Spectral gap of a quantum graph with 14 vertices and 15 wires

The wires are AJ, CD, FH, HM of length 1; AK, BC, BE, FI, IN of length 2; AB, CL, EF, EG, HJ, IJ of length 3. The Hamiltonian is −d²/dx², with ψ continuous and outgoing slopes that add up to zero at each vertex, so λ₁ = 0. Bound the gap λ₂. How far does it fall when a wire is cut at its midpoint?

Bounds are rounded outwards (lower ones down, upper ones up). Percentages and ratios come from the printed bounds.

Cutting AK, BC, CD, CL, EG, HM or IN disconnects the graph, so rearrangement compares it only with an interval of the same length 32 (Nicaise): λ₂ ≥ π²/1024 ≥ 0.00963.

From above, take ψ linear on each wire, with A = −2, B = 3, C = 8, D = 8, E = 1, F = −3, G = 1, H = −4, I = −4, J = −3, K = −2, L = 10, M = −4, N = −5.

wire | ℓ | ∫ψ′² | ∫ψ | ∫ψ²
AB | 3 | 25/3 | 3/2 | 7
AJ | 1 | 1 | −5/2 | 19/3
AK | 2 | 0 | −4 | 8
BC | 2 | 25/2 | 11 | 194/3
BE | 2 | 2 | 4 | 26/3
CD | 1 | 0 | 8 | 64
CL | 3 | 4/3 | 27 | 244
EF | 3 | 16/3 | −3 | 7
EG | 3 | 0 | 3 | 3
FH | 1 | 1 | −7/2 | 37/3
FI | 2 | 1/2 | −7 | 74/3
HJ | 3 | 1/3 | −21/2 | 37
HM | 1 | 0 | −4 | 16
IJ | 3 | 1/3 | −21/2 | 37
IN | 2 | 1/2 | −9 | 122/3
all | 32 | 199/6 | 1/2 | 1741/3

With its mean removed, λ₂ ≤ (199/6)/(1741/3 − (1/2)²/32) = 12736/222845 ≤ 0.05716.

On all such functions, ∫ψ′² − 0.054∫ψ² has the diagonal (1.725, 1.207, 1.725, 0.982, 1.023, 1.725, 0.2793, 2.243, 1.207, 1.541, 0.464, 0.2793, 0.982, 0.464) and the off-diagonals −1.009 for ℓ = 1, −0.518 for ℓ = 2 and −0.3603 for ℓ = 3. Of its pivots 1.73, 1.13, 1.49, 0.298, 0.661, 1.53, 0.058, 1.29, 0.768, −0.270, 1.54, 0.250, 0.246, 0.030, one is negative, so these functions' gap exceeds 0.054. The rest of a general ψ vanishes at the vertices, adds its energy without a cross term, and costs at least π²/9. By Cauchy–Schwarz, 1/λ₂ ≤ 1/0.054 + 9/π², so λ₂ ≥ 0.05146. Dividing the wires into equal elements, the same two arguments give:

length | nodes | lower | upper | width/upper | time
1 | 31 | 0.05377 | 0.05407 | 0.55% | 3 ms
1/2 | 63 | 0.053811 | 0.053885 | 0.14% | 5 ms
1/4 | 127 | 0.053820 | 0.053840 | 0.037% | 20 ms
1/8 | 255 | 0.0538232 | 0.0538279 | 0.0087% | 60 ms

On a wire of length ℓ, a solution of energy k² is fixed by its end values, which allows an exact count. The number of levels below k² is Σ⌊kℓ/π⌋ plus the number of negative Gaussian pivots of the vertex matrix with diagonal Σ cot kℓ and off-diagonals −1/sin kℓ.

Here every kℓ is below π, so only the pivots count.

k | pivots, A to N | count
0.232 | 7.43, 4.87, 6.40, 1.28, 2.82, 6.57, 0.221, 5.31, 3.10, −2.33, 4.49, 0.993, 0.996, 1.0×10⁻⁵ | 1
0.23201 | 7.43, 4.87, 6.40, 1.28, 2.82, 6.57, 0.221, 5.31, 3.10, −2.33, 4.48, 0.992, 0.996, −0.00048 | 2

The count alone gives 0.0538240 ≤ λ₂ ≤ 0.0538287, and its lower bound is 5.6 times the first one. The elements' best upper bound is sharper, so in all 0.0538240 ≤ λ₂ ≤ 0.0538279.

A cut only removes a constraint, so it cannot raise λ₂. The same count is repeated for each wire that lies on a loop.

cut | trial ψ at its vertices | new λ₂ ≥ | new λ₂ ≤ | change of midpoint
AB | −2, 3 | 0.023915 | 0.023916 | −56%
EF | 1, −3 | 0.025231 | 0.025232 | −53%
BE | 3, 1 | 0.024981 | 0.024982 | −54%
AJ | −2, −3 | 0.023890 | 0.023891 | −56%
FH | −3, −4 | 0.050379 | 0.050381 | −6.4%
FI | −3, −4 | 0.045171 | 0.045173 | −16%
HJ | −4, −3 | 0.052593 | 0.052594 | −2.3%
IJ | −4, −3 | 0.047923 | 0.047924 | −11%

Among these, the largest fall is 56%, for AJ.